An exotic atom with three K⁻, one π⁻ and two μ⁻ around a charge 7

Three K⁻, one π⁻ and two μ⁻, with masses rounded to 14/3, 4/3 and 1, move in the continuum around a fixed point charge, with Coulomb forces alone: H = Σ (pᵢ²/(2mᵢ) − 7/rᵢ) + Σ 1/rᵢⱼ. The K⁻ are bosons. The μ⁻ are spin-½ fermions. Bound the lowest energy E.

Final and intermediate bounds are rounded outwards (lower ones down, upper ones up). Gaps come from the printed bounds.

1. No repulsion. The 1s orbitals have exponents 98/3, 28/3 and 7 and energies −343/3, −98/3 and −49/2, so E ≥ −3·(343/3) − 98/3 − 2·(49/2) = −1274/3 ≥ −424.7.

2. Pair projections. By Cauchy–Schwarz, 1/rᵢⱼ is at least 1/⟨rᵢⱼ⟩ times the projector on both being in 1s. For 1s exponents a and b, ⟨r⟩ = 3/(2a) + 3/(2b) − (3a² + 7ab + 3b²)/(2(a + b)³). With lengths in units of 1/7:
K⁻K⁻: ⟨r⟩ = 35/(16·(14/3)) ≤ 0.4688, and 7/0.4688 ≥ 14.93
K⁻π⁻: ⟨r⟩ = 3/(28/3) + 3/(8/3) − (3·(14/3)² + 7·(14/3)·(4/3) + 3·(4/3)²)/(2·6³) ≤ 1.183, and 7/1.183 ≥ 5.91
K⁻μ⁻: ⟨r⟩ = 3/(28/3) + 3/2 − (3·(14/3)² + 7·(14/3) + 3·1²)/(2·(17/3)³) ≤ 1.544, and 7/1.544 ≥ 4.53
π⁻μ⁻: ⟨r⟩ = 3/(8/3) + 3/2 − (3·(4/3)² + 7·(4/3) + 3·1²)/(2·(7/3)³) ≤ 1.930, and 7/1.930 ≥ 3.62
μ⁻μ⁻: ⟨r⟩ = 35/16 ≤ 2.188, and 7/2.188 ≥ 3.19
Leaving 1s costs at least 85.7 for K⁻, 24.5 for π⁻ and 18.3 for μ⁻. The projectors commute, so it's enough to list the extra energy by how many of each species stay in 1s:
(3, 1, 2): 3·14.93 + 3·5.91 + 6·4.53 + 2·3.62 + 3.19 = 100.13
(3, 1, 1): 18.3 + 3·14.93 + 3·5.91 + 3·4.53 + 3.62 = 98.03
(3, 1, 0): 2·18.3 + 3·14.93 + 3·5.91 = 99.12
(3, 0, 2): 24.5 + 3·14.93 + 6·4.53 + 3.19 = 99.66
(3, 0, 1): 24.5 + 18.3 + 3·14.93 + 3·4.53 = 101.18
(3, 0, 0): 24.5 + 2·18.3 + 3·14.93 = 105.89
(2, 1, 2): 85.7 + 14.93 + 2·5.91 + 4·4.53 + 2·3.62 + 3.19 = 141
In all other cases the excitations alone cost more than the first row. The least is at (3, 1, 1), so E ≥ −1274/3 + 98.03 = −97991/300 ≥ −326.7.

3. A trial state. The orbital e^(−ar) has ⟨p²⟩ = a² and ⟨1/r⟩ = a, and repels e^(−br) by ab(a² + 3ab + b²)/(a + b)³. Use e^(−30r) for K⁻, e^(−5r) for π⁻ and e^(−3r) for μ⁻, with opposite spins for the two μ⁻.
K⁻: 30²/(28/3) − 7·30 ≤ −113.5
π⁻: 5²/(8/3) − 7·5 ≤ −25.6
μ⁻: 3²/2 − 7·3 = −16.5
K⁻K⁻: ⟨1/r⟩ = 5·30/8 = 18.75
K⁻π⁻: ⟨1/r⟩ = 30·5·(30² + 3·30·5 + 5²)/35³ ≤ 4.82
K⁻μ⁻: ⟨1/r⟩ = 30·3·(30² + 3·30·3 + 3²)/33³ ≤ 2.96
π⁻μ⁻: ⟨1/r⟩ = 5·3·(5² + 3·5·3 + 3²)/8³ ≤ 2.32
μ⁻μ⁻: ⟨1/r⟩ = 5·3/8 ≤ 1.88
E ≤ −3·113.5 − 25.6 − 2·16.5 + 3·18.75 + 3·4.82 + 6·2.96 + 2·2.32 + 1.88 ≤ −304.1.

Result: −326.7 ≤ E ≤ −304.1. The gap is 18.7% of the trial energy's rise above step 1, 120.6. The trial orbitals correspond to charges of about 6.43 for K⁻, 3.75 for π⁻ and 3.00 for μ⁻. Step 2 is limited by the escape of one μ⁻ from 1s, which saves 2.1 against (3, 1, 2).

Second case. Three K⁻, one π⁻ and two μ⁻, with masses rounded to 14/3, 4/3 and 1, move in the continuum around a fixed point charge, with Coulomb forces alone: H = Σ (pᵢ²/(2mᵢ) − 10/rᵢ) + Σ 1/rᵢⱼ.

1. No repulsion. The 1s orbitals have exponents 140/3, 40/3 and 10 and energies −700/3, −200/3 and −50, so E ≥ −3·(700/3) − 200/3 − 2·50 = −2600/3 ≥ −866.7.

2. Pair projections. With lengths in units of 1/10:
K⁻K⁻: ⟨r⟩ = 35/(16·(14/3)) ≤ 0.4688, and 10/0.4688 ≥ 21.33
K⁻π⁻: ⟨r⟩ = 3/(28/3) + 3/(8/3) − (3·(14/3)² + 7·(14/3)·(4/3) + 3·(4/3)²)/(2·6³) ≤ 1.183, and 10/1.183 ≥ 8.45
K⁻μ⁻: ⟨r⟩ = 3/(28/3) + 3/2 − (3·(14/3)² + 7·(14/3) + 3·1²)/(2·(17/3)³) ≤ 1.544, and 10/1.544 ≥ 6.47
π⁻μ⁻: ⟨r⟩ = 3/(8/3) + 3/2 − (3·(4/3)² + 7·(4/3) + 3·1²)/(2·(7/3)³) ≤ 1.930, and 10/1.930 ≥ 5.18
μ⁻μ⁻: ⟨r⟩ = 35/16 ≤ 2.188, and 10/2.188 ≥ 4.57
Leaving 1s costs at least 175 for K⁻, 50 for π⁻ and 37.5 for μ⁻.
(3, 1, 2): 3·21.33 + 3·8.45 + 6·6.47 + 2·5.18 + 4.57 = 143.09
(3, 1, 1): 37.5 + 3·21.33 + 3·8.45 + 3·6.47 + 5.18 = 151.43
(3, 1, 0): 2·37.5 + 3·21.33 + 3·8.45 = 164.34
(3, 0, 2): 50 + 3·21.33 + 6·6.47 + 4.57 = 157.38
(3, 0, 1): 50 + 37.5 + 3·21.33 + 3·6.47 = 170.9
(3, 0, 0): 50 + 2·37.5 + 3·21.33 = 188.99
(2, 1, 2): 175 + 21.33 + 2·8.45 + 4·6.47 + 2·5.18 + 4.57 = 254.04
In all other cases the excitations alone cost more than the first row. The least is at (3, 1, 2), so E ≥ −2600/3 + 143.09 ≥ −723.6.

3. A trial state. Use e^(−44r) for K⁻, e^(−9r) for π⁻ and e^(−6r) for μ⁻, with opposite spins for the two μ⁻.
K⁻: 44²/(28/3) − 10·44 ≤ −232.5
π⁻: 9²/(8/3) − 10·9 ≤ −59.6
μ⁻: 6²/2 − 10·6 = −42
K⁻K⁻: ⟨1/r⟩ = 5·44/8 = 27.5
K⁻π⁻: ⟨1/r⟩ = 44·9·(44² + 3·44·9 + 9²)/53³ ≤ 8.53
K⁻μ⁻: ⟨1/r⟩ = 44·6·(44² + 3·44·6 + 6²)/50³ ≤ 5.84
π⁻μ⁻: ⟨1/r⟩ = 9·6·(9² + 3·9·6 + 6²)/15³ ≤ 4.47
μ⁻μ⁻: ⟨1/r⟩ = 5·6/8 = 3.75
E ≤ −3·232.5 − 59.6 − 2·42 + 3·27.5 + 3·8.53 + 6·5.84 + 2·4.47 + 3.75 ≤ −685.2.

Result: −723.6 ≤ E ≤ −685.2. The gap is 21.2% of the trial energy's rise above step 1, 181.5. The trial orbitals correspond to charges of about 9.43 for K⁻, 6.75 for π⁻ and 6.00 for μ⁻.

Third case. Three K⁻, one π⁻ and two μ⁻, with masses rounded to 14/3, 4/3 and 1, move in the continuum around a fixed point charge, with Coulomb forces alone: H = Σ (pᵢ²/(2mᵢ) − 20/rᵢ) + Σ 1/rᵢⱼ.

1. No repulsion. The 1s orbitals have exponents 280/3, 80/3 and 20 and energies −2800/3, −800/3 and −200, so E ≥ −3·(2800/3) − 800/3 − 2·200 = −10400/3 ≥ −3466.7.

2. Pair projections. With lengths in units of 1/20:
K⁻K⁻: ⟨r⟩ = 35/(16·(14/3)) ≤ 0.4688, and 20/0.4688 ≥ 42.66
K⁻π⁻: ⟨r⟩ = 3/(28/3) + 3/(8/3) − (3·(14/3)² + 7·(14/3)·(4/3) + 3·(4/3)²)/(2·6³) ≤ 1.183, and 20/1.183 ≥ 16.90
K⁻μ⁻: ⟨r⟩ = 3/(28/3) + 3/2 − (3·(14/3)² + 7·(14/3) + 3·1²)/(2·(17/3)³) ≤ 1.544, and 20/1.544 ≥ 12.95
π⁻μ⁻: ⟨r⟩ = 3/(8/3) + 3/2 − (3·(4/3)² + 7·(4/3) + 3·1²)/(2·(7/3)³) ≤ 1.930, and 20/1.930 ≥ 10.36
μ⁻μ⁻: ⟨r⟩ = 35/16 ≤ 2.188, and 20/2.188 ≥ 9.14
Leaving 1s costs at least 700 for K⁻, 200 for π⁻ and 150 for μ⁻.
(3, 1, 2): 3·42.66 + 3·16.90 + 6·12.95 + 2·10.36 + 9.14 = 286.24
(3, 1, 1): 150 + 3·42.66 + 3·16.90 + 3·12.95 + 10.36 = 377.89
(3, 0, 2): 200 + 3·42.66 + 6·12.95 + 9.14 = 414.82
(2, 1, 2): 700 + 42.66 + 2·16.90 + 4·12.95 + 2·10.36 + 9.14 = 858.12
In all other cases the excitations alone cost more than the first row. The least is at (3, 1, 2), so E ≥ −10400/3 + 286.24 = −238532/75 ≥ −3180.5.

3. A trial state. Use e^(−90r) for K⁻, e^(−23r) for π⁻ and e^(−17r) for μ⁻, with opposite spins for the two μ⁻.
K⁻: 90²/(28/3) − 20·90 ≤ −932.1
π⁻: 23²/(8/3) − 20·23 ≤ −261.6
μ⁻: 17²/2 − 20·17 = −195.5
K⁻K⁻: ⟨1/r⟩ = 5·90/8 = 56.25
K⁻π⁻: ⟨1/r⟩ = 90·23·(90² + 3·90·23 + 23²)/113³ ≤ 21.29
K⁻μ⁻: ⟨1/r⟩ = 90·17·(90² + 3·90·17 + 17²)/107³ ≤ 16.21
π⁻μ⁻: ⟨1/r⟩ = 23·17·(23² + 3·23·17 + 17²)/40³ ≤ 12.17
μ⁻μ⁻: ⟨1/r⟩ = 5·17/8 ≤ 10.63
E ≤ −3·932.1 − 261.6 − 2·195.5 + 3·56.25 + 3·21.29 + 6·16.21 + 2·12.17 + 10.63 ≤ −3084.0.

Result: −3180.5 ≤ E ≤ −3084.0. The gap is 25.2% of the trial energy's rise above step 1, 382.7. The trial orbitals correspond to charges of about 19.3 for K⁻, 17.3 for π⁻ and 17.0 for μ⁻.